Ground-state bootstrap of a Hénon–Heiles potential with quartic confinement

On the whole of ℝ², with ħ = 1, H = ½(p_x² + p_y²) + V and
  V = 0.5(x² + y²) + 0.5(x²y − y³/3) + 0.1(x⁴ + y⁴).
Bound the ground energy E₀ on both sides.

Bounds, including derived ones, are rounded outwards (lower ones down, upper ones up). Widths and growth factors come from the printed numbers, and keep two significant digits.

Expanded, V = 0.1x⁴ + 0.1y⁴ + 0.5x²y − (1/6)y³ + 0.5x² + 0.5y². The ground state is invariant under x → −x. The partial derivatives of V are
  V_x = 0.4x³ + xy + x
  V_y = 0.4y³ + 0.5x² − 0.5y² + y
Stationarity, ⟨[H, O]⟩ = 0, gives
  O = xp_x: ⟨p_x²⟩ = 0.4⟨x⁴⟩ + ⟨x²y⟩ + ⟨x²⟩
  O = yp_y: ⟨p_y²⟩ = 0.4⟨y⁴⟩ + 0.5⟨x²y⟩ − 0.5⟨y³⟩ + ⟨y²⟩
  O = p_y: 0.4⟨y³⟩ + 0.5⟨x²⟩ − 0.5⟨y²⟩ + ⟨y⟩ = 0
So E₀ = ⟨ε⟩, with ε = 0.3x⁴ + 0.3y⁴ + 1.25x²y − (5/12)y³ + x² + y².

Every state has ⟨O†O⟩ ≥ 0, and the ground state also has ⟨O†[H, O]⟩ ≥ 0, as O cannot lower its energy. For O = ∂_x + W, with a polynomial W, these are ⟨P⟩ ≥ 0 and ⟨N⟩ ≥ 0, where
  P = xV_x + W² − W_x, N = ½V_xx − 2WV_x + 0.5|∇W|², and likewise in the other variables.

From below:
  O = ∂_x + 1.1x + 0.05xy: P₁ = 0.4x⁴ + 0.0025x²y² + 1.11x²y + 2.21x² − 0.05y − 1.1
  O = ∂_y − 0.12 + 1.1y + 0.41x² − 0.15y²: P₂ = 0.1681x⁴ − 0.123x²y² + 0.4225y⁴ + 1.402x²y − 0.83y³ − 0.0984x² + 2.246y² + 0.036y − 1.0856
  ε − 0.5P₁ − 0.5P₂ = 0.01595x⁴ + 0.06025x²y² + 0.08875y⁴ − 0.006x²y − (1/600)y³ − 0.0558x² − 0.123y² + 0.007y + 1.0928
This equals 1.038 + vᵀGv, where the positive pivots of G's Gaussian elimination show that it is a sum of squares:
  v = (y², x², y, 1), G = [0.08875, 0.030125, −1/1200, −0.063; 0.030125, 0.01595, −0.003, −0.0279; −1/1200, −0.003, 0.003, 0.0035; −0.063, −0.0279, 0.0035, 0.0548], pivots ≈ 0.089, 0.0057, 0.0017, 0.0026
Hence E₀ ≥ 1.038.

From above:
  O = ∂_x + 1.4x: N₃ = −1.12x⁴ − 2.8x²y − 2.2x² + 0.5y + 1.48
  O = ∂_y + 1.5y: N₄ = −1.2y⁴ − 1.5x²y + 1.5y³ − 2.4y² − 0.5y + 1.625
  −ε − 0.4N₃ − 0.4N₄ − 0.1V_y = 0.148x⁴ + 0.18y⁴ + 0.47x²y − (67/300)y³ − 0.17x² + 0.01y² − 0.1y − 1.242
This equals −1.48 + Σ vᵀGv:
  v = (y², x², y, 1), G = [0.18, −0.057, −67/600, −0.0916; −0.057, 0.148, 0.1473, −0.11915; −67/600, 0.1473, 0.1932, −0.05; −0.0916, −0.11915, −0.05, 0.238], pivots ≈ 0.18, 0.13, 0.028, 0.0067
  v = (xy, x), G = [0.114, 0.0877; 0.0877, 0.0683], pivots ≈ 0.11, 8.3×10⁻⁴
Hence E₀ ≤ 1.48.

Give weight 1 to x and y and weight 2 to each momentum. Both conditions, for all O up to a total weight, and stationarity, for products of two such O, form a semidefinite program in the moments. Its least and greatest ⟨H⟩ bound E₀, and its duals are checked exactly. The width between the bounds is relative to the zero-point energy, E₀ − min V ≈ 1.11.

constraints | free moments | lower | upper | width | seconds
⟨V⟩ with position moments only | 8 | −0.0001 | none | — | 0.01
weight 2, without ⟨O†[H, O]⟩ ≥ 0 | 7 | 1.045 | none | — | 0.02
weight 2 (8 operators) | 10 | 1.045 | 1.312 | 0.24 | 0.03
weight 3 (16 operators) | 20 | 1.10573 | 1.1108 | 0.0046 | 0.06
weight 4 (30 operators) | 30 | 1.1066075 | 1.106644 | 3.3×10⁻⁵ | 0.2
weight 5 (50 operators) | 48 | 1.10660955 | 1.10660957 | 1.8×10⁻⁸ | 0.7

Trial states give E₀ ≤ 1.1159 (Hartree product) and E₀ ≤ 1.10660957 (44 oscillator states a variable). The bootstrap's upper bound passes the first at weight 3.

With constraints left out at weight 3, each bound's distance from the opposite end of the best interval, [1.10660955, 1.10660957], grows by the factor in brackets:

restriction | lower | upper
momenta appear in no product | 1.1028 (×4.3) | 1.261 (×37)
no O above weight 2 mixes variables | 1.1052 (×1.6) | 1.128 (×5.1)
⟨O†O⟩ only without momenta | 0.584 (×590) | 1.169 (×15)
⟨O†[H, O]⟩ ≥ 0 only to weight 2, stationarity kept | 1.045 (×70) | 1.312 (×49)
no O of weight 3 acts on x | 1.077 (×34) | 1.182 (×18)

The same constraints bound other means. The further columns are uncertified.

mean of | certified at weight 3 | a loose optimum at weight 2, without ⟨O†[H, O]⟩ ≥ 0 | Hartree product state
y | [−0.0127, −0.0080] | 0.00023 | −0.0070
x² | [0.4258, 0.4310] | 0.4599 | 0.41
y² | [0.4212, 0.4283] | 0.46 | 0.42
x²y² | [0.182, 0.197] | 0.21 | 0.17
x⁴ | [0.529, 0.552] | 0.2283 | 0.49
p_x² | [0.5967, 0.6009] | 0.54 | 0.61

The loose optimum has ⟨x⁴⟩/⟨x²⟩² = 1.08, while the true ratio is in [2.84, 3.05]. The variance of x is at least 0.425, so the dipole sum rule makes its polarizability at least 4 × 0.425² ≥ 0.722. The harmonic approximation min V + ½Σω, with min V ≈ 0 and ω ≈ 1, 1, gives 1, which is provably too low.